Quantum bond vibrations in the dication of m-xylylene, C₈H₈²⁺

In a Su–Schrieffer–Heeger model without Coulomb terms, 6 π electrons in all, each of spin ½, move on 8 carbon atoms, bonded along 1–2–3–4–5, 2–8–7–6–4. The one-electron matrix h has −t on each of the 8 bonds, and each t is the coordinate of its own untruncated oscillator, with the potential (t − 1)²/κ and the quantum ω. In units of an unstrained bond's hopping, κ = 1 and ω = 0.1. Enclose the ground energy E, counted from the free oscillators' zero-point energy.

Bounds are rounded outwards (lower ones down, upper ones up), and both terms of a bond's energy are rounded so as to lower it. The tables' gaps come from the printed numbers.

At t = 1, det(x + h) = x²(x² − 2)(x⁴ − 6x² + 6). The occupied Hückel levels are −2.175, −1.414, −1.126, which before rounding give −9.431. A Lewis structure that doubles 2–8, 4–5, 6–7, at t = 2, gives E ≤ −3·3 = −9.

At any geometry the electrons' energy is at least −tr|X| − 2μ, with X = h − μ, and tr|X| ≤ tr(A + XA⁻¹X)/2 for every matrix A > 0. That is quadratic in the t's, so H lies above a set of softened harmonic oscillators. For μ = 0 and a diagonal A, each atom adds −A/2. A bond gains −ct², with c the mean of 1/A on its two atoms, and its ground energy is −c/(1 − κc) + (ω/2)(√(1 − κc) − 1).
A = 2.4, as in McClelland's bound, gives E ≥ −8·1.2 − 8(0.7143 + 0.0119) = −15.4096. Better, take A = 1.8 on the two atoms with one bond, 2.4 on the four atoms with two bonds and 2.9 on the two atoms with three bonds:
two bonds of type 1–3: c = 235/522, 1 − κc = 287/522, energy −0.8189 − 0.013
two bonds of type 2–2: c = 5/12, 1 − κc = 7/12, energy −0.7143 − 0.0119
four bonds of type 2–3: c = 265/696, 1 − κc = 431/696, energy −0.6149 − 0.0107
So E ≥ −(2·1.8 + 4·2.4 + 2·2.9)/2 − 2·0.8319 − 2·0.7262 − 4·0.6256 = −15.1186.

From above, relaxing the bonds to t = 1 + κp, with p the bond order, moves the levels to −3.42, −2.22, −1.91, at an elastic cost of 2.836. From the unrounded levels, that determinant gives E ≤ −12.256, and mixing in states with one phonon and one electron–hole pair gives E ≤ −12.296 (20 ms). The unrounded levels' HOMO–LUMO gap goes from 1.126 to 1.905. The tables give upper minus lower bound relative to the upper bound's gain over Hückel, here 2.865. The choice A = |X|, with μ at the Fermi level, makes the inequality exact at one geometry. At the relaxed one its diagonal is 1.62, 2.63, 2.01, 2.63, 1.62, 2.10, 2.28, 2.10. The first two rows are worked above, and each later bound is a separate certificate with a full matrix A.
A | E ≥ | gap
a number | −15.4096 | 109%
by number of bonds | −15.1186 | 99%
|X| with every t ≈ 1.59 | −12.485 | 6.6%
|X| at the relaxed geometry | −12.411 | 4.0%
optimized (60 ms) | −12.409 | 3.9%

At the relaxed geometry the comparison potential touches the true one and is convex, so for classical nuclei that geometry is the global minimum (to 10⁻⁶ in energy). The optimized A leaves frequencies of 0.52, 0.54, 0.54, 0.61, 0.61, 0.68, 0.74, 0.76 times ω. Against the determinant it loses 0.153, 1.5% of that in the potential's minimum and 98.5% in zero-point energy, while the phonon admixture gains 0.040. Uncertified:
bonds | Hückel p | relaxed t | mean t in the lower bound
1–2, 4–5 | 0.63 | 1.67 | 1.66
2–3, 3–4 | 0.55 | 1.54 | 1.53
2–8, 4–6 | 0.51 | 1.47 | 1.47
6–7, 7–8 | 0.67 | 1.68 | 1.67

one change | range of relaxed t | E ≥, relaxed A | E ≥, optimized A | E ≤ | gap
ω = 0.03 | as above | −12.303 | −12.303 | −12.268 | 1.2%
ω = 0.3 | as above | −12.720 | −12.699 | −12.366 | 11%
ω = 0.5 | as above | −13.028 | −12.976 | −12.426 | 18%
ω = 1 | as above | −13.799 | −13.622 | −12.545 | 35%
κ = 0.1 | 1.05 to 1.07 | −9.732 | −9.732 | −9.718 | 4.9%
κ = 0.2 | 1.10 to 1.14 | −10.032 | −10.032 | −10.005 | 4.7%
κ = 0.3 | 1.15 to 1.20 | −10.331 | −10.331 | −10.292 | 4.5%
κ = 1.2 | 1.55 to 1.82 | −13.004 | −13.001 | −12.868 | 3.9%
κ = 1.5 | 1.68 to 2.03 | −13.897 | −13.890 | −13.728 | 3.8%